Raising a lower bound one three-body moment at a time: 5 electrons in 5 orbitals of ON···H···BeH with H1 1.07 Å from N and 2.57 Å from Be

The reacting complex ON···H···BeH, with H1 1.07 Å from N and 2.57 Å from Be, in a straight line. It lies in the xy plane. We keep 5 electrons in 5 localized ROHF/def2-SVP orbitals of the doublet, and freeze the other 16. Filled in the mean field: 1 = p(O), 2 = σ(H1–N). Half filled: 3 = sp(Be). Empty: 4 = pz(Be), 5 = σ*(H1–N).

Let a_p and b_p remove an up and a down electron from orbital p, and E_pq = a_p†a_q + b_p†b_q. Then H = Σ h_pq E_pq + ½ Σ (pq|rs) (E_pq E_rs − δ_qr E_ps) is defined by these rounded integrals, with h_pq = h_qp and (pq|rs) = (qp|rs) = (rs|pq). Any others are set to zero. That can drop small repulsion integrals, apart from their mean field, which we add to h. With that and the rounding, this H is only a model of the active space. Energies are in millihartree.
h11 = −2171, h22 = −2521, h33 = −1115, h44 = −799, h55 = −1498, h12 = −98, h13 = −21, h15 = 7, h23 = 82, h25 = 107, h35 = −176
(11|11) = 797, (11|22) = 333, (11|33) = 158, (11|44) = 123, (11|55) = 319, (22|22) = 775, (22|33) = 240, (22|44) = 169, (22|55) = 670, (33|33) = 402, (33|44) = 330, (33|55) = 262, (44|44) = 365, (44|55) = 186, (55|55) = 644
(12|12) = 5, (13|13) = 2, (15|15) = 13, (23|23) = 12, (25|25) = 168, (34|34) = 45, (35|35) = 22, (45|45) = 3
(11|12) = 16, (11|13) = 31, (11|15) = 58, (11|23) = −21, (11|25) = −47, (11|35) = 36, (22|12) = −9, (22|15) = −36, (22|23) = −56, (22|25) = −46, (22|35) = 69, (33|12) = −7, (33|13) = −12, (33|15) = −10, (33|23) = 18, (33|25) = 30, (33|35) = −34, (44|12) = −4, (44|13) = −9, (44|15) = −5, (44|23) = 13, (44|25) = 19, (44|35) = −37, (55|12) = −11, (55|13) = −3, (55|15) = −37, (55|23) = −36, (55|25) = −3, (55|35) = 60
(12|15) = 2, (12|23) = −2, (12|25) = −18, (13|15) = 4, (13|23) = −2, (13|25) = −4, (13|35) = 2, (15|25) = −10, (15|35) = −3, (23|25) = 29, (23|35) = −9, (24|34) = 2, (25|35) = −15, (34|45) = −10

E₀ is the lowest energy of this finite-basis H for N↑ = 3 up and N↓ = 2 down electrons. Write u_p = a_p†a_p and d_p = b_p†b_p for the occupations. ⟨H⟩ is linear in the moments, the expectation values of normal-ordered products, which make up the reduced density matrices (RDMs). As H is real, we can take the state to be real, so that a product and its adjoint have the same moment. Minimizing ⟨H⟩ over all values of the moments that meet a chosen set of necessary conditions is a semidefinite program, and gives a lower bound (the variational 2-RDM method, or bootstrap).

The N-representability conditions that we impose are:
- Sum rules: ⟨(N↑ − 3)X⟩ = ⟨(N↓ − 2)X⟩ = 0, where X is 1, a_p†a_q or b_p†b_q.
- Products of occupations have the moments of some probability distribution over determinants. Any other moment has the box bounds ±0.5.
- The square O†O has ⟨O†O⟩ ≥ 0 for every real combination O of the operators in a chosen basis, so that their moment matrix ⟨A†B⟩ is positive semidefinite. It has a block for each way of changing N↑ and N↓: a†a (with b†b and 1), a†b, b†a, aa, ba, bb, a†a†, a†b†, b†b†, a, b, a† and b†. Complete blocks give the P (pair), Q (hole pair) and G (particle–hole) conditions.

This H is small enough to diagonalize, so we do that first. To make a trial state, we take the main kets of the exact lowest state, and optimize and round their amplitudes. This trial state, which we don't normalize, gives an upper bound. In its kets, pq creates the singlet pair a_p†b_q† + a_q†b_p†, pp creates a_p†b_p†, and a lone p creates a_p†.
ψ = 10|11 22 3⟩ − |11 55 3⟩
Its energy is U ≈ −6837.683, and its correlation energy, counted from its first ket, is 14.7. The orbitals hold 2.00, 1.98, 1.00, 0.00 and 0.02 electrons. By the gap we mean U minus the lower bound, and by a gain or loss a rise or fall of the lower bound.

Let T be a product that moves one or two electrons, and let Π project on a pattern of occupations of some spin orbitals that T leaves alone, its spectators. The Cauchy–Schwarz inequality gives |⟨ΠT⟩| ≤ √(⟨ΠT†T⟩⟨ΠTT†⟩), which is the condition from a 2×2 moment matrix. For T = a1†a2, say, T†T = u2(1 − u1) and TT† = u1(1 − u2). So the right side has the probabilities of the determinants that ΠT acts on and leads to, and our distribution gives both. With one spectator for a T that moves two electrons, or two for a T that moves one, the left sides for all the patterns share a single new three-body moment z: the average of T times the spectators' occupations. Each confines z to an interval, and if the intervals don't meet, the minimizer is ruled out.

We start with these operators in the basis:
Complete blocks: a†a†, a†b†, b†b†
The bound is then −7110.8.

At each step we add one three-body moment with its inequalities. A candidate's conflict is the highest lower end of its intervals minus the lowest upper end, which is never positive in a true state. We work it out for every new moment whose patterns can all occur. Where it is positive, we shortlist the moments with the largest conflicts, the best by a cheap score that uses ψ, and a few at random. We try each candidate by solving again, and keep the best. Those that we show or work through are picked afterwards: the winner, and a random sample of the others. Choices are made before rounding, and ties or very near ties are broken arbitrarily. Gains, losses and computed bounds follow from the rounded gaps, so a very small gain or loss shows as zero. Moments, matrix entries, weights and other diagnostics are each rounded from unrounded values, so they can disagree in the last digits, or show as zero when small. Numbers are computed in floating point unless they are called proved. Proved bounds are rounded outwards, and the windows between them come from the printed numbers. By the minimizer we mean the optimal moments, taken near their analytic centre if they aren't unique.

Step 1. The gap is 273.1. We try 15 candidates, and show 6.
The off-diagonal moments that lower the minimizer's energy most, relative to ψ, are ⟨d5a3†a5⟩ = −0.5 (0.00 in ψ; coefficient 120 in ⟨H⟩, counting every term with this moment), ⟨u5b3†b5⟩ = −0.5 (0.00 in ψ; coefficient 120 in ⟨H⟩), ⟨a3†b4†b3a4⟩ = −0.47 (0.00 in ψ; coefficient 90 in ⟨H⟩) and ⟨a3†b3†b4a4⟩ = −0.44 (0.00 in ψ; coefficient 90 in ⟨H⟩).
The minimizer's likeliest determinants have these probabilities (and in ψ): u1u2u3d1d2 0.57 (0.99), u1u2u4d1d2 0.39 (0.0000), u1u3u4d1d5 0.010 (0.0000), u1u4u5d1d3 0.0081 (0.0000), u2u3u4d1d2 0.0061 (0.0000), u1u2u5d1d3 0.0046 (0.0000), u1u2u4d2d3 0.0026 (0.0000).
(a) Take T = b3†b5 and z = ⟨u3u4T⟩. The minimizer has ⟨T⟩ = −0.23 (0.00 in ψ; coefficient −352 in ⟨H⟩), ⟨u3T⟩ = 0.00 (0.0000 in ψ; coefficient −68 in ⟨H⟩) and ⟨u4T⟩ = 0.29 (0.00 in ψ; coefficient −74 in ⟨H⟩).
For u3 = 1 and u4 = 1, |z| ≤ √(0.010 × 0) = 0.00.
For u3 = 1 and u4 = 0, |⟨u3T⟩ − z| ≤ √(0 × 0.00040) = 0.00, so 0.00 ≤ z ≤ 0.00.
For u3 = 0 and u4 = 1, |⟨u4T⟩ − z| ≤ √(0.00040 × 0.012) = 0.00, so 0.29 ≤ z ≤ 0.29.
For u3 = 0 and u4 = 0, |⟨T⟩ − ⟨u3T⟩ − ⟨u4T⟩ + z| ≤ √(0 × 0.0046) = 0.00, so 0.52 ≤ z ≤ 0.52.
The conflict is 0.52, and adding z gains 74.0.
(b) Take T = b3†b5 and z = ⟨u4u5T⟩. The minimizer has ⟨T⟩ = −0.23 (0.00 in ψ; coefficient −352 in ⟨H⟩), ⟨u4T⟩ = 0.29 (0.00 in ψ; coefficient −74 in ⟨H⟩) and ⟨u5T⟩ = −0.50 (0.00 in ψ; coefficient 120 in ⟨H⟩).
For u4 = 1 and u5 = 1, |z| ≤ √(0.00040 × 0.0092) = 0.00.
For u4 = 1 and u5 = 0, |⟨u4T⟩ − z| ≤ √(0.010 × 0.0028) = 0.01, so 0.28 ≤ z ≤ 0.30.
For u4 = 0 and u5 = 1, |⟨u5T⟩ − z| ≤ √(0 × 0.0050) = 0.00, so −0.50 ≤ z ≤ −0.50.
For u4 = 0 and u5 = 0, |⟨T⟩ − ⟨u4T⟩ − ⟨u5T⟩ + z| ≤ √(0 × 0) = 0.00, so 0.02 ≤ z ≤ 0.02.
The conflict is 0.78, and adding z gains 72.8.
Other candidates:
T | spectators | conflict | gain
a3†a5 | d3, d4 | 0.55 | 60.6
a3†a5 | d4, d5 | 0.93 | 61.5
b3†b5 | u4, d1 | 0.52 | 8.3
b3†b5 | u4, d4 | 0.73 | 9.2
We keep T = b3†b5 with spectators u3 and u4.

Step 2. The gap is 199.1. We try 15 candidates, and show 9.
(a) Take T = a3†a5 and z = ⟨u2d5T⟩. The minimizer has ⟨T⟩ = −0.06 (0.00 in ψ; coefficient −352 in ⟨H⟩), ⟨u2T⟩ = −0.06 (0.00 in ψ; coefficient 80 in ⟨H⟩) and ⟨d5T⟩ = −0.50 (0.00 in ψ; coefficient 120 in ⟨H⟩).
For u2 = 1 and d5 = 1, |z| ≤ √(0.00018 × 0) = 0.00.
For u2 = 1 and d5 = 0, |⟨u2T⟩ − z| ≤ √(0.0095 × 0.52) = 0.07, so −0.13 ≤ z ≤ 0.01.
For u2 = 0 and d5 = 1, |⟨d5T⟩ − z| ≤ √(0.0014 × 0.013) = 0.00, so −0.50 ≤ z ≤ −0.50.
For u2 = 0 and d5 = 0, |⟨T⟩ − ⟨u2T⟩ − ⟨d5T⟩ + z| ≤ √(0.0066 × 0) = 0.00, so −0.50 ≤ z ≤ −0.50.
The conflict is 0.50, and adding z gains 66.8.
(b) Take T = a3†a5 and z = ⟨d3d5T⟩. The minimizer has ⟨T⟩ = −0.06 (0.00 in ψ; coefficient −352 in ⟨H⟩), ⟨d3T⟩ = 0.37 (0.00 in ψ; coefficient −68 in ⟨H⟩) and ⟨d5T⟩ = −0.50 (0.00 in ψ; coefficient 120 in ⟨H⟩).
For d3 = 1 and d5 = 1, |z| ≤ √(0 × 0) = 0.00.
For d3 = 1 and d5 = 0, |⟨d3T⟩ − z| ≤ √(0.015 × 0.0061) = 0.01, so 0.36 ≤ z ≤ 0.38.
For d3 = 0 and d5 = 1, |⟨d5T⟩ − z| ≤ √(0.0015 × 0.013) = 0.00, so −0.50 ≤ z ≤ −0.50.
For d3 = 0 and d5 = 0, |⟨T⟩ − ⟨d3T⟩ − ⟨d5T⟩ + z| ≤ √(0.0012 × 0.51) = 0.02, so −0.09 ≤ z ≤ −0.05.
The conflict is 0.86, and adding z gains 65.6.
Other candidates:
T | spectators | conflict | gain
a3†a5 | u1, d5 | 0.50 | 65.1
a3†a5 | d1, d3 | 0.41 | 6.2
a3†a5 | d1, d5 | 0.51 | 65.4
a3†a5 | d2, d3 | 0.43 | 6.6
a3†a5 | d2, d5 | 0.51 | 66.2
a3†a5 | d3, d4 | 0.57 | 64.4
a3†a5 | d4, d5 | 0.64 | 65.2
We keep T = a3†a5 with spectators u2 and d5.

Step 3. The gap is 132.3. We try 21 candidates, and show 6.
Off the diagonal, the energy is lowered most by ⟨a3†b4†b3a4⟩ = −0.44 (0.00 in ψ; coefficient 90 in ⟨H⟩), ⟨a3†b3†b4a4⟩ = −0.41 (0.00 in ψ; coefficient 90 in ⟨H⟩), ⟨a3†a5⟩ = 0.07 (0.00 in ψ; coefficient −352 in ⟨H⟩) and ⟨a3†b5†b3a5⟩ = −0.5 (0.00 in ψ; coefficient 44 in ⟨H⟩).
(a) Take T = a3†b4†b3a4 and z = ⟨d1T⟩. The minimizer has ⟨T⟩ = −0.44 (0.00 in ψ; coefficient 90 in ⟨H⟩).
For d1 = 1, |z| ≤ √(0.0076 × 0.0012) = 0.00.
For d1 = 0, |⟨T⟩ − z| ≤ √(0.0028 × 0.0011) = 0.00, so −0.44 ≤ z ≤ −0.44.
The conflict is 0.44, and adding z gains 24.4.
(b) Take T = a4†b4†b5a5 and z = ⟨u1T⟩. The minimizer has ⟨T⟩ = 0.50 (0.00 in ψ; coefficient 6 in ⟨H⟩).
For u1 = 1, |z| ≤ √(0 × 0) = 0.00.
For u1 = 0, |⟨T⟩ − z| ≤ √(0 × 0) = 0.00, so 0.50 ≤ z ≤ 0.50.
The conflict is 0.50, and adding z gains 7.1.
Other candidates:
T | spectators | conflict | gain
a2†b1†b2a3 | u5 | 0.0046 | 0.3
a3†b3†b4a4 | u5 | 0.41 | 23.7
a3†b4†b3a4 | d5 | 0.44 | 24.4
a4†b4†b2a5 | d1 | 0.015 | 0.1
We keep T = a3†b4†b3a4 with spectator d1.

Step 4. The gap is 107.9. We try 21 candidates, and show 11.
The minimizer's likeliest determinants have these probabilities (and in ψ): u1u2u3d1d2 0.65 (0.99), u1u2u4d1d2 0.30 (0.0000), u1u3u4d1d5 0.010 (0.0000), u1u4u5d1d3 0.0082 (0.0000), u1u2u3d2d3 0.0052 (0.0000), u1u2u4d2d3 0.0041 (0.0000), u1u2u3d1d3 0.0040 (0.0000).
(a) Take T = a4†b4†b5a5 and z = ⟨u3T⟩. The minimizer has ⟨T⟩ = 0.50 (0.00 in ψ; coefficient 6 in ⟨H⟩).
For u3 = 1, |z| ≤ √(0 × 0) = 0.00.
For u3 = 0, |⟨T⟩ − z| ≤ √(0 × 0) = 0.00, so 0.50 ≤ z ≤ 0.50.
The conflict is 0.50, and adding z gains 6.6.
(b) Take T = a3†b5†b3a5 and z = ⟨d4T⟩. The minimizer has ⟨T⟩ = −0.50 (0.00 in ψ; coefficient 44 in ⟨H⟩).
For d4 = 1, |z| ≤ √(0 × 0) = 0.00.
For d4 = 0, |⟨T⟩ − z| ≤ √(0.010 × 0.010) = 0.01, so −0.51 ≤ z ≤ −0.49.
The conflict is 0.49, and adding z gains 14.4.
Other candidates:
T | spectators | conflict | gain
a1†a3 | d2, d3 | 0.011 | 0.1
a2†b2†b1a5 | d4 | 0.0026 | 0.1
a3†b3†b4a4 | u2 | 0.41 | 25.0
a3†b3†b4a4 | u5 | 0.41 | 24.9
a3†b3†b4a4 | d1 | 0.41 | 24.8
a4†b4†b5a5 | u1 | 0.50 | 6.6
a4†b4†b5a5 | d2 | 0.50 | 6.6
a3†b5†b3a5 | u4 | 0.49 | 14.4
a3†b5†b3a5 | d1 | 0.49 | 14.4
We keep T = a3†b3†b4a4 with spectator u2.

Step 5. The gap is 82.9. We try 16 candidates, and show 10.
Off the diagonal, the energy is lowered most by ⟨a3†b3†b5a5⟩ = −0.40 (0.00 in ψ; coefficient 44 in ⟨H⟩), ⟨a3†b5†b3a5⟩ = −0.39 (0.00 in ψ; coefficient 44 in ⟨H⟩), ⟨a2†b2†b5a5⟩ = −0.15 (−0.10 in ψ; coefficient 336 in ⟨H⟩) and ⟨a3†a5⟩ = 0.029 (0.000 in ψ; coefficient −352 in ⟨H⟩).
(a) Take T = a2†b4†b1a4 and z = ⟨d2T⟩. The minimizer has ⟨T⟩ = 0.0100 (0.000 in ψ; coefficient 0 in ⟨H⟩).
For d2 = 1, |z| ≤ √(0 × 0.0074) = 0.0000.
For d2 = 0, |⟨T⟩ − z| ≤ √(0.019 × 0.000026) = 0.0007, so 0.0093 ≤ z ≤ 0.0107.
The conflict is 0.0093, and adding z gains 0.1.
(b) Take T = a4†b4†b3a5 and z = ⟨d5T⟩. The minimizer has ⟨T⟩ = 0.50 (0.00 in ψ; coefficient −20 in ⟨H⟩).
For d5 = 1, |z| ≤ √(0 × 0) = 0.00.
For d5 = 0, |⟨T⟩ − z| ≤ √(0.0014 × 0.00063) = 0.00, so 0.50 ≤ z ≤ 0.50.
The conflict is 0.50, and adding z gains 5.0.
Other candidates:
T | spectators | conflict | gain
a3†b3†b5a5 | u1 | 0.40 | 11.6
a3†b3†b5a5 | u2 | 0.40 | 11.6
a3†b3†b5a5 | u4 | 0.40 | 11.6
a3†b3†b5a5 | d2 | 0.40 | 11.6
a3†b3†b5a5 | d4 | 0.40 | 11.6
a4†b4†b3a5 | u3 | 0.50 | 5.0
a2†b5†b1a3 | d4 | 0.0083 | 0.6
a3†b5†b4a4 | d1 | 0.069 | 0.2
We keep T = a3†b3†b5a5 with spectator u2.

Step 6. The gap is 71.3. We try 21 candidates, and show 8.
(a) Take T = b2†b3 and z = ⟨u5d4T⟩. The minimizer has ⟨T⟩ = 0.01 (0.000 in ψ; coefficient 164 in ⟨H⟩), ⟨u5T⟩ = 0.13 (0.00 in ψ; coefficient −72 in ⟨H⟩) and ⟨d4T⟩ = −0.15 (0.00 in ψ; coefficient 22 in ⟨H⟩).
For u5 = 1 and d4 = 1, |z| ≤ √(0 × 0) = 0.00.
For u5 = 1 and d4 = 0, |⟨u5T⟩ − z| ≤ √(0.010 × 0) = 0.00, so 0.13 ≤ z ≤ 0.13.
For u5 = 0 and d4 = 1, |⟨d4T⟩ − z| ≤ √(0 × 0.0078) = 0.00, so −0.15 ≤ z ≤ −0.15.
For u5 = 0 and d4 = 0, |⟨T⟩ − ⟨u5T⟩ − ⟨d4T⟩ + z| ≤ √(0.010 × 0.95) = 0.10, so −0.13 ≤ z ≤ 0.07.
The conflict is 0.28, and adding z gains 10.5.
(b) Take T = a4†b4†b3a5 and z = ⟨d1T⟩. The minimizer has ⟨T⟩ = 0.50 (0.00 in ψ; coefficient −20 in ⟨H⟩).
For d1 = 1, |z| ≤ √(0.0013 × 0) = 0.00.
For d1 = 0, |⟨T⟩ − z| ≤ √(0 × 0.00051) = 0.00, so 0.50 ≤ z ≤ 0.50.
The conflict is 0.50, and adding z gains 6.8.
Other candidates:
T | spectators | conflict | gain
b2†b3 | u4, d5 | 0.23 | 8.6
a4†b3†b4a5 | d1 | 0.49 | 9.6
a4†b3†b4a5 | d2 | 0.50 | 9.7
a4†b4†b3a5 | d5 | 0.50 | 6.8
a4†b4†b5a5 | u1 | 0.50 | 3.1
a4†b4†b5a5 | u2 | 0.50 | 3.1
We keep T = b2†b3 with spectators u5 and d4.

Step 7. The gap is 60.8. We try 21 candidates, and show 7.
Off the diagonal, the energy is lowered most by ⟨a2†b2†b5a5⟩ = −0.14 (−0.10 in ψ; coefficient 336 in ⟨H⟩), ⟨a3†b5†b3a5⟩ = −0.23 (0.00 in ψ; coefficient 44 in ⟨H⟩), ⟨a4†b4†b3a5⟩ = 0.5 (0.00 in ψ; coefficient −20 in ⟨H⟩) and ⟨a4†b3†b4a5⟩ = 0.5 (0.00 in ψ; coefficient −20 in ⟨H⟩).
The minimizer's likeliest determinants have these probabilities (and in ψ): u1u2u3d1d2 0.90 (0.99), u1u2u4d1d2 0.053 (0.0000), u1u4u5d1d4 0.0083 (0.0000), u1u2u3d2d4 0.0072 (0.0000), u2u3u4d1d2 0.0064 (0.0000), u1u2u4d2d3 0.0060 (0.0000), u1u3u4d1d5 0.0059 (0.0000).
(a) Take T = a4†b4†b3a5 and z = ⟨d1T⟩. The minimizer has ⟨T⟩ = 0.50 (0.00 in ψ; coefficient −20 in ⟨H⟩).
For d1 = 1, |z| ≤ √(0.00040 × 0) = 0.00.
For d1 = 0, |⟨T⟩ − z| ≤ √(0 × 0) = 0.00, so 0.50 ≤ z ≤ 0.50.
The conflict is 0.50, and adding z gains 7.0.
(b) Take T = a1†b5†b1a2 and z = ⟨d3T⟩. The minimizer has ⟨T⟩ = 0.00467 (0.000 in ψ; coefficient 4 in ⟨H⟩).
For d3 = 1, |z| ≤ √(0.0014 × 0) = 0.00000.
For d3 = 0, |⟨T⟩ − z| ≤ √(0.00696 × 0.001674) = 0.00341, so 0.00126 ≤ z ≤ 0.00808.
The conflict is 0.00126, and adding z gains 0.1.
Other candidates:
T | spectators | conflict | gain
a4†b3†b4a5 | d1 | 0.50 | 9.7
a4†b3†b4a5 | d2 | 0.50 | 9.7
a4†b4†b3a5 | u3 | 0.50 | 7.0
a4†b4†b3a5 | d5 | 0.50 | 7.0
a2†b5†b1a5 | u4 | 0.012 | 0.8
We keep T = a4†b3†b4a5 with spectator d2.

Step 8. The gap is 51.1. We try 18 candidates, and show 10.
(a) Take T = a4†b4†b3a5 and z = ⟨u1T⟩. The minimizer has ⟨T⟩ = 0.50 (0.00 in ψ; coefficient −20 in ⟨H⟩).
For u1 = 1, |z| ≤ √(0.00030 × 0) = 0.00.
For u1 = 0, |⟨T⟩ − z| ≤ √(0 × 0) = 0.00, so 0.50 ≤ z ≤ 0.50.
The conflict is 0.50, and adding z gains 7.0.
(b) Take T = a4†b4†b5a5 and z = ⟨u3T⟩. The minimizer has ⟨T⟩ = −0.50 (0.00 in ψ; coefficient 6 in ⟨H⟩).
For u3 = 1, |z| ≤ √(0 × 0.000009) = 0.00.
For u3 = 0, |⟨T⟩ − z| ≤ √(0 × 0) = 0.00, so −0.50 ≤ z ≤ −0.50.
The conflict is 0.50, and adding z gains 2.9.
Other candidates:
T | spectators | conflict | gain
a2†a5 | d3, d5 | 0.19 | 2.4
a2†b2†b5a5 | d1 | 0.13 | 4.8
a2†b2†b5a5 | d4 | 0.14 | 4.8
a3†b2†b1a5 | d4 | 0.00020 | 0.0
a4†b4†b3a5 | u2 | 0.50 | 7.0
a4†b4†b3a5 | u3 | 0.50 | 7.0
a4†b4†b3a5 | d1 | 0.50 | 7.0
a4†b4†b5a5 | d3 | 0.50 | 2.9
We keep T = a4†b4†b3a5 with spectator u1.

Step 9. The gap is 44.1. We try 15 candidates, and show 8.
Off the diagonal, the energy is lowered most by ⟨a2†b2†b5a5⟩ = −0.14 (−0.10 in ψ; coefficient 336 in ⟨H⟩), ⟨a3†b5†b3a5⟩ = −0.28 (0.00 in ψ; coefficient 44 in ⟨H⟩), ⟨u5b1†b5⟩ = 0.10 (0.00 in ψ; coefficient −74 in ⟨H⟩) and ⟨d3b2†b5⟩ = −0.09 (0.00 in ψ; coefficient 78 in ⟨H⟩).
(a) Take T = a4†b4†b5a5 and z = ⟨u3T⟩. The minimizer has ⟨T⟩ = −0.50 (0.00 in ψ; coefficient 6 in ⟨H⟩).
For u3 = 1, |z| ≤ √(0 × 0.000009) = 0.00.
For u3 = 0, |⟨T⟩ − z| ≤ √(0 × 0) = 0.00, so −0.50 ≤ z ≤ −0.50.
The conflict is 0.50, and adding z gains 2.9.
(b) Take T = a4†b5†b4a5 and z = ⟨u3T⟩. The minimizer has ⟨T⟩ = −0.50 (0.00 in ψ; coefficient 6 in ⟨H⟩).
For u3 = 1, |z| ≤ √(0.0011 × 0.0063) = 0.00.
For u3 = 0, |⟨T⟩ − z| ≤ √(0.00012 × 0) = 0.00, so −0.50 ≤ z ≤ −0.50.
The conflict is 0.50, and adding z gains 2.1.
Other candidates:
T | spectators | conflict | gain
a2†b2†b5a5 | d1 | 0.13 | 4.8
a2†b2†b5a5 | d4 | 0.14 | 4.8
a4†b4†b5a5 | u2 | 0.50 | 2.9
a4†b4†b5a5 | d1 | 0.50 | 2.9
a1†b5†b4a4 | u3 | 0.056 | 0.6
a4†b5†b4a5 | d1 | 0.50 | 2.1
We keep T = a2†b2†b5a5 with spectator d1.

Step 10. The gap is 39.3. We try 15 candidates, and show 7.
The minimizer's likeliest determinants have these probabilities (and in ψ): u1u2u3d1d2 0.88 (0.99), u1u2u4d1d2 0.083 (0.0000), u1u4u5d1d5 0.0086 (0.0000), u2u3u4d1d2 0.0082 (0.0000), u1u2u3d2d4 0.0069 (0.0000), u3u4u5d1d5 0.0042 (0.0000), u1u2u4d2d3 0.0040 (0.0000).
(a) Take T = a2†a5 and z = ⟨d3d4T⟩. The minimizer has ⟨T⟩ = 0.003 (0.0000 in ψ; coefficient 214 in ⟨H⟩), ⟨d3T⟩ = −0.109 (0.00 in ψ; coefficient 60 in ⟨H⟩) and ⟨d4T⟩ = 0.067 (0.00 in ψ; coefficient 38 in ⟨H⟩).
For d3 = 1 and d4 = 1, |z| ≤ √(0 × 0.000027) = 0.000.
For d3 = 1 and d4 = 0, |⟨d3T⟩ − z| ≤ √(0.00016 × 0.0075) = 0.001, so −0.110 ≤ z ≤ −0.108.
For d3 = 0 and d4 = 1, |⟨d4T⟩ − z| ≤ √(0.0010 × 0.0070) = 0.003, so 0.064 ≤ z ≤ 0.070.
For d3 = 0 and d4 = 0, |⟨T⟩ − ⟨d3T⟩ − ⟨d4T⟩ + z| ≤ √(0.0128 × 0.967) = 0.111, so −0.156 ≤ z ≤ 0.066.
The conflict is 0.172, and adding z gains 2.8.
(b) Take T = a4†b4†b5a5 and z = ⟨u1T⟩. The minimizer has ⟨T⟩ = −0.50 (0.00 in ψ; coefficient 6 in ⟨H⟩).
For u1 = 1, |z| ≤ √(0 × 0) = 0.00.
For u1 = 0, |⟨T⟩ − z| ≤ √(0 × 0) = 0.00, so −0.50 ≤ z ≤ −0.50.
The conflict is 0.50, and adding z gains 3.0.
Other candidates:
T | spectators | conflict | gain
a4†b4†b5a5 | u3 | 0.50 | 3.0
a4†b4†b5a5 | d1 | 0.50 | 3.0
a4†b4†b5a5 | d2 | 0.50 | 3.0
a4†b4†b5a5 | d3 | 0.50 | 3.0
a4†b5†b4a5 | d2 | 0.50 | 2.4
We keep T = a4†b4†b5a5 with spectator u1.

Step 11. The gap is 36.3. We try 15 candidates, and show 9.
Off the diagonal, the energy is lowered most by ⟨a3†b5†b3a5⟩ = −0.27 (0.00 in ψ; coefficient 44 in ⟨H⟩), ⟨d3b2†b5⟩ = −0.11 (0.00 in ψ; coefficient 78 in ⟨H⟩), ⟨d5a1†a5⟩ = 0.11 (0.00 in ψ; coefficient −74 in ⟨H⟩) and ⟨u5b1†b5⟩ = 0.10 (0.00 in ψ; coefficient −74 in ⟨H⟩).
(a) Take T = a3†b1†b4a4 and z = ⟨d2T⟩. The minimizer has ⟨T⟩ = −0.0114 (0.000 in ψ; coefficient 0 in ⟨H⟩).
For d2 = 1, |z| ≤ √(0 × 0.87) = 0.0000.
For d2 = 0, |⟨T⟩ − z| ≤ √(0 × 0) = 0.0000, so −0.0114 ≤ z ≤ −0.0114.
The conflict is 0.0114, and adding z gains 0.0.
(b) Take T = a4†b5†b4a5 and z = ⟨u1T⟩. The minimizer has ⟨T⟩ = −0.50 (0.00 in ψ; coefficient 6 in ⟨H⟩).
For u1 = 1, |z| ≤ √(0.00010 × 0.00078) = 0.00.
For u1 = 0, |⟨T⟩ − z| ≤ √(0.00049 × 0) = 0.00, so −0.50 ≤ z ≤ −0.50.
The conflict is 0.50, and adding z gains 2.1.
Other candidates:
T | spectators | conflict | gain
a2†b1†b5a5 | d3 | 0.016 | 0.1
a3†b5†b3a5 | u1 | 0.27 | 6.3
a3†b5†b3a5 | u4 | 0.27 | 6.2
a3†b5†b3a5 | d2 | 0.27 | 6.3
a4†b5†b4a5 | u2 | 0.50 | 2.1
a4†b5†b4a5 | u3 | 0.50 | 2.1
a4†b5†b4a5 | d3 | 0.50 | 2.1
We keep T = a3†b5†b3a5 with spectator u1.

Step 12. The gap is 30.0. We try 15 candidates, and show 7.
(a) Take T = b2†b5 and z = ⟨u2d3T⟩. The minimizer has ⟨T⟩ = 0.002 (0.0000 in ψ; coefficient 214 in ⟨H⟩), ⟨u2T⟩ = −0.003 (0.0000 in ψ; coefficient −92 in ⟨H⟩) and ⟨d3T⟩ = −0.117 (0.00 in ψ; coefficient 78 in ⟨H⟩).
For u2 = 1 and d3 = 1, |z| ≤ √(0 × 0.0076) = 0.000.
For u2 = 1 and d3 = 0, |⟨u2T⟩ − z| ≤ √(0.000055 × 0.97) = 0.007, so −0.010 ≤ z ≤ 0.004.
For u2 = 0 and d3 = 1, |⟨d3T⟩ − z| ≤ √(0 × 0.0017) = 0.000, so −0.117 ≤ z ≤ −0.117.
For u2 = 0 and d3 = 0, |⟨T⟩ − ⟨u2T⟩ − ⟨d3T⟩ + z| ≤ √(0.014 × 0.00027) = 0.002, so −0.124 ≤ z ≤ −0.120.
The conflict is 0.120, and adding z gains 3.3.
(b) Take T = a1†b5†b1a5 and z = ⟨u4T⟩. The minimizer has ⟨T⟩ = 0.0120 (0.000 in ψ; coefficient 26 in ⟨H⟩).
For u4 = 1, |z| ≤ √(0.00021 × 0) = 0.0000.
For u4 = 0, |⟨T⟩ − z| ≤ √(0 × 0) = 0.0000, so 0.0120 ≤ z ≤ 0.0120.
The conflict is 0.0120, and adding z gains 1.4.
Other candidates:
T | spectators | conflict | gain
a2†a5 | d3, d4 | 0.17 | 2.5
a3†a5 | d3, d4 | 0.14 | 0.3
b2†b5 | u5, d3 | 0.12 | 3.3
a4†b5†b4a5 | u2 | 0.50 | 2.5
a4†b5†b4a5 | u3 | 0.50 | 2.5
We keep T = b2†b5 with spectators u2 and d3.

Step 13. The gap is 26.66. We try 15 candidates, and show 8.
Off the diagonal, the energy is lowered most by ⟨d5a1†a5⟩ = 0.11 (0.00 in ψ; coefficient −74 in ⟨H⟩), ⟨u5b1†b5⟩ = 0.11 (0.00 in ψ; coefficient −74 in ⟨H⟩), ⟨d3a2†a5⟩ = −0.11 (0.00 in ψ; coefficient 60 in ⟨H⟩) and ⟨d3a3†a5⟩ = 0.09 (0.00 in ψ; coefficient −68 in ⟨H⟩).
The minimizer's likeliest determinants have these probabilities (and in ψ): u1u2u3d1d2 0.93 (0.99), u1u2u4d1d2 0.030 (0.0000), u1u2u4d2d3 0.0073 (0.0000), u2u3u4d1d2 0.0069 (0.0000), u1u4u5d1d5 0.0063 (0.0000), u1u2u3d2d4 0.0057 (0.0000), u3u4u5d1d5 0.0040 (0.0000).
(a) Take T = a3†b1†b2a5 and z = ⟨u2T⟩. The minimizer has ⟨T⟩ = 0.0036 (0.000 in ψ; coefficient 0 in ⟨H⟩).
For u2 = 1, |z| ≤ √(0 × 0.00023) = 0.0000.
For u2 = 0, |⟨T⟩ − z| ≤ √(0.0000014 × 0) = 0.0000, so 0.0036 ≤ z ≤ 0.0036.
The conflict is 0.0036, and adding z gains 0.32.
(b) Take T = a1†b2†b5a5 and z = ⟨u4T⟩. The minimizer has ⟨T⟩ = 0.072 (0.00 in ψ; coefficient −20 in ⟨H⟩).
For u4 = 1, |z| ≤ √(0.0040 × 0.039) = 0.012.
For u4 = 0, |⟨T⟩ − z| ≤ √(0 × 0.93) = 0.000, so 0.072 ≤ z ≤ 0.072.
The conflict is 0.060, and adding z gains 1.06.
Other candidates:
T | spectators | conflict | gain
a2†a5 | d3, d4 | 0.16 | 2.71
a2†a5 | d3, d5 | 0.14 | 2.60
a3†a5 | d3, d4 | 0.16 | 0.56
a1†b2†b4a4 | u5 | 0.0039 | 0.00
a4†b5†b4a5 | u1 | 0.50 | 2.55
a4†b5†b4a5 | d3 | 0.50 | 2.55
We keep T = a2†a5 with spectators d3 and d4.

Step 14. The gap is 23.95. We try 15 candidates, and show 10.
(a) Take T = a3†b4†b5a4 and z = ⟨d1T⟩. The minimizer has ⟨T⟩ = 0.193 (0.00 in ψ; coefficient −20 in ⟨H⟩).
For d1 = 1, |z| ≤ √(0.0057 × 0.00023) = 0.001.
For d1 = 0, |⟨T⟩ − z| ≤ √(0 × 0.0054) = 0.000, so 0.193 ≤ z ≤ 0.193.
The conflict is 0.192, and adding z gains 2.33.
(b) Take T = a4†b5†b4a5 and z = ⟨d1T⟩. The minimizer has ⟨T⟩ = −0.50 (0.00 in ψ; coefficient 6 in ⟨H⟩).
For d1 = 1, |z| ≤ √(0.00016 × 0.000018) = 0.00.
For d1 = 0, |⟨T⟩ − z| ≤ √(0.0011 × 0.000069) = 0.00, so −0.50 ≤ z ≤ −0.50.
The conflict is 0.50, and adding z gains 2.24.
Other candidates:
T | spectators | conflict | gain
a1†b3†b2a5 | d5 | 0.0012 | 0.03
a1†b5†b2a5 | u2 | 0.00037 | 0.01
a1†b5†b3a3 | d1 | 0.00063 | 0.01
a3†b5†b4a4 | u5 | 0.19 | 2.84
a3†b5†b4a4 | d2 | 0.19 | 2.84
a4†b5†b4a5 | u1 | 0.50 | 2.24
a4†b5†b4a5 | u3 | 0.50 | 2.24
a4†b5†b4a5 | d2 | 0.50 | 2.24
We keep T = a3†b5†b4a4 with spectator d2.

Step 15. The gap is 21.11. We try 15 candidates, and show 10.
Off the diagonal, the energy is lowered most by ⟨d5a1†a5⟩ = 0.13 (0.00 in ψ; coefficient −74 in ⟨H⟩), ⟨u5b1†b5⟩ = 0.11 (0.00 in ψ; coefficient −74 in ⟨H⟩), ⟨a3†a5⟩ = 0.012 (0.000 in ψ; coefficient −352 in ⟨H⟩) and ⟨b3†b5⟩ = 0.011 (0.000 in ψ; coefficient −352 in ⟨H⟩).
(a) Take T = a1†a5 and z = ⟨d3d5T⟩. The minimizer has ⟨T⟩ = 0.027 (0.000 in ψ; coefficient 14 in ⟨H⟩), ⟨d3T⟩ = −0.046 (0.00 in ψ; coefficient −20 in ⟨H⟩) and ⟨d5T⟩ = 0.126 (0.00 in ψ; coefficient −74 in ⟨H⟩).
For d3 = 1 and d5 = 1, |z| ≤ √(0 × 0.000025) = 0.000.
For d3 = 1 and d5 = 0, |⟨d3T⟩ − z| ≤ √(0.0010 × 0.010) = 0.003, so −0.049 ≤ z ≤ −0.043.
For d3 = 0 and d5 = 1, |⟨d5T⟩ − z| ≤ √(0.0029 × 0.00064) = 0.001, so 0.125 ≤ z ≤ 0.127.
For d3 = 0 and d5 = 0, |⟨T⟩ − ⟨d3T⟩ − ⟨d5T⟩ + z| ≤ √(0.00109 × 0.97) = 0.033, so 0.020 ≤ z ≤ 0.086.
The conflict is 0.168, and adding z gains 4.16.
(b) Take T = b1†b5 and z = ⟨u4d3T⟩. The minimizer has ⟨T⟩ = −0.013 (0.000 in ψ; coefficient 14 in ⟨H⟩), ⟨u4T⟩ = −0.102 (0.00 in ψ; coefficient −10 in ⟨H⟩) and ⟨d3T⟩ = 0.028 (0.000 in ψ; coefficient −24 in ⟨H⟩).
For u4 = 1 and d3 = 1, |z| ≤ √(0.000025 × 0.0026) = 0.000.
For u4 = 1 and d3 = 0, |⟨u4T⟩ − z| ≤ √(0.000049 × 0.0073) = 0.001, so −0.103 ≤ z ≤ −0.101.
For u4 = 0 and d3 = 1, |⟨d3T⟩ − z| ≤ √(0.000061 × 0.00020) = 0.000, so 0.028 ≤ z ≤ 0.028.
For u4 = 0 and d3 = 0, |⟨T⟩ − ⟨u4T⟩ − ⟨d3T⟩ + z| ≤ √(0.00128 × 0.96) = 0.035, so −0.096 ≤ z ≤ −0.026.
The conflict is 0.129, and adding z gains 3.18.
Other candidates:
T | spectators | conflict | gain
a1†a2 | d2, d3 | 0.0075 | 0.51
a1†a5 | d4, d5 | 0.20 | 4.15
b1†b5 | u4, u5 | 0.21 | 3.46
b1†b5 | u5, d4 | 0.14 | 3.58
b1†b2†b5b3 | u5 | 0.0020 | 0.00
a4†b5†b4a5 | u1 | 0.50 | 2.53
a4†b5†b4a5 | u3 | 0.50 | 2.53
a4†b5†b4a5 | d2 | 0.50 | 2.53
We keep T = a1†a5 with spectators d3 and d5.

With 15 three-body moments, the bound is −6854.63 and the gap is 16.95. We stop here to keep the program small. This is what each of the earlier moments is now worth:
T | spectators | gain when added | loss if removed now
b3†b5 | u3, u4 | 74.0 | 94.2
a3†a5 | u2, d5 | 66.8 | 76.2
a3†b4†b3a4 | d1 | 24.4 | 17.8
a3†b3†b4a4 | u2 | 25.0 | 23.2
a3†b3†b5a5 | u2 | 11.6 | 8.80
b2†b3 | u5, d4 | 10.5 | 12.06
a4†b3†b4a5 | d2 | 9.7 | 9.84
a4†b4†b3a5 | u1 | 7.0 | 9.83
a2†b2†b5a5 | d1 | 4.8 | 6.78
a4†b4†b5a5 | u1 | 3.0 | 3.30
a3†b5†b3a5 | u1 | 6.3 | 7.69
b2†b5 | u2, d3 | 3.3 | 3.48
a2†a5 | d3, d4 | 2.71 | 3.36
a3†b5†b4a4 | d2 | 2.84 | 2.94
For comparison, complete P, Q and G conditions with our distribution over determinants but none of these inequalities would leave a gap of 1.989. Adding the T1 and T2 conditions as well, ⟨O†O + OO†⟩ ≥ 0 for every cubic O, would leave 1.976.

The sum-of-squares certificate for the conditions that we chose, rounded to rational numbers and verified in exact arithmetic, proves E₀ ≥ −6854.64.

With the trial state, we have proved −6854.64 ≤ E₀ ≤ −6837.68, a window of 16.96, or 1.2 times ψ's correlation energy. Our earlier diagonalization gave E₀ ≈ −6839.66, so the lower bound is off by 14.98 and the upper by 1.98.